Quenched free energy of a disordered mixture of dimers and trimers on a chain

Rods of two and three sites cover part of an infinite chain without overlapping. A step adds a site, with weight u if a dimer starts there, v if a trimer does, or w if it is empty. Steps are independently of type A with (u, w) = (2, 2) or B with (u, w) = (4, 3), equally likely, and v = 1 throughout. Bound γ = lim ⟨ln Z⟩/N = −βf per step.

Bounds are rounded outwards (lower ones down, upper ones up), and the gaps between them come from the printed numbers.

The state is how many further sites are already covered, 0, 1 or 2. From the old state (row) to the new (column), the transfer matrices are A = [2 2 1; 1 0 0; 0 1 0] and B = [3 4 1; 1 0 0; 0 1 0].

By Jensen, averaging Z itself bounds γ from above: (1/2)A + (1/2)B = [5 6 2; 2 0 0; 0 2 0]/2 has the characteristic polynomial 2λ³ − 5λ² − 6λ − 2 and top eigenvalue 3.4528, so γ ≤ 1.2392. Multiplying each type's matrix by some c > 0 only adds ⟨ln c⟩ to γ, but can improve this annealed bound (Morita). Annealing shifts the types' frequencies to 0.412 and 0.588, and c = (7, 5) counters that. It gives [29 34 12; 12 0 0; 0 12 0]/2, with eigenvalue 20.1071, and subtracting (1/2) ln 7 + (1/2) ln 5 leaves γ ≤ 1.2234. Such weights on runs of 2, 3 and 4 steps give 1.2233241, 1.2233212 and 1.2233211. From below, ln Z is convex in the entries' logarithms, so each entry may be replaced by its geometric mean: [2.4495 2.8284 1; 1 0 0; 0 1 0] has eigenvalue 3.3753, and γ ≥ 1.2164.

End the product of matrices with the column e = (4, 1, 1), which doesn't change γ. A step M after the k steps W multiplies Z by a weighted mean of the ratios of WMe's components to We's, whatever came earlier. So the mean logarithms of the least and greatest ratio bound γ.
k = 0: Ae = (11, 4, 1): 1 to 4; Be = (17, 4, 1): 1 to 17/4. So ln 1 ≤ γ ≤ (1/2) ln 4 + (1/2) ln(17/4), or 0.000 ≤ γ ≤ 1.417.
k = 1: AAe = (31, 11, 4): 11/4 to 4; ABe = (43, 17, 4): 43/11 to 17/4; BAe = (50, 11, 4): 11/4 to 4; BBe = (68, 17, 4): 4 to 17/4. So (1/2) ln(11/4) + (1/4) ln(43/11) + (1/4) ln 4 ≤ γ ≤ (1/2) ln 4 + (1/2) ln(17/4), or 1.193 ≤ γ ≤ 1.417.
k = 2: AAAe = (88, 31, 11): 11/4 to 88/31; AABe = (124, 43, 17): 43/11 to 17/4; ABAe = (126, 50, 11): 11/4 to 50/17; ABBe = (174, 68, 17): 4 to 17/4; BAAe = (141, 31, 11): 11/4 to 141/50; BABe = (201, 43, 17): 43/11 to 17/4; BBAe = (198, 50, 11): 11/4 to 50/17; BBBe = (276, 68, 17): 4 to 17/4. So 1.193 ≤ γ ≤ 1.254.
k = 3: AAAAe = (249, 88, 31): 31/11 to 88/31; AAABe = (351, 124, 43): 43/11 to 4; AABAe = (363, 126, 50): 363/124 to 50/17; AABBe = (501, 174, 68): 4 to 174/43; ABAAe = (355, 141, 31): 355/126 to 141/50; ABABe = (505, 201, 43): 43/11 to 201/50; ABBAe = (507, 198, 50): 99/34 to 50/17; ABBBe = (705, 276, 68): 4 to 69/17; BAAAe = (399, 88, 31): 31/11 to 88/31; BAABe = (561, 124, 43): 43/11 to 4; BABAe = (589, 126, 50): 126/43 to 50/17; BABBe = (811, 174, 68): 4 to 174/43; BBAAe = (558, 141, 31): 31/11 to 141/50; BBABe = (792, 201, 43): 43/11 to 201/50; BBBAe = (805, 198, 50): 99/34 to 50/17; BBBBe = (1117, 276, 68): 4 to 69/17. So 1.214 ≤ γ ≤ 1.227.

Gaps are relative to the plain annealed bound's excess over the last row's midpoint, 0.0159.
k | sequences | γ ≥ | γ ≤ | gap | time
3 | 16 | 1.214 | 1.227 | 82% | <0.01 s
4 | 32 | 1.2228 | 1.2252 | 15% | <0.01 s
5 | 64 | 1.22302 | 1.22338 | 2.3% | <0.01 s
6 | 128 | 1.223304 | 1.223364 | 0.38% | <0.01 s
7 | 256 | 1.223315 | 1.223327 | 0.075% | <0.01 s
8 | 512 | 1.2233196 | 1.2233218 | 0.014% | <0.01 s
10 | 2,048 | 1.223320976 | 1.223321039 | 0.00040% | 0.01 s

The periodic chain AB = [8 9 2; 3 4 1; 1 0 0] grows at 1.2320 per step, above γ. Long pure stretches, with eigenvalues 2.8312 and 4.0489, give 1.2196, below γ.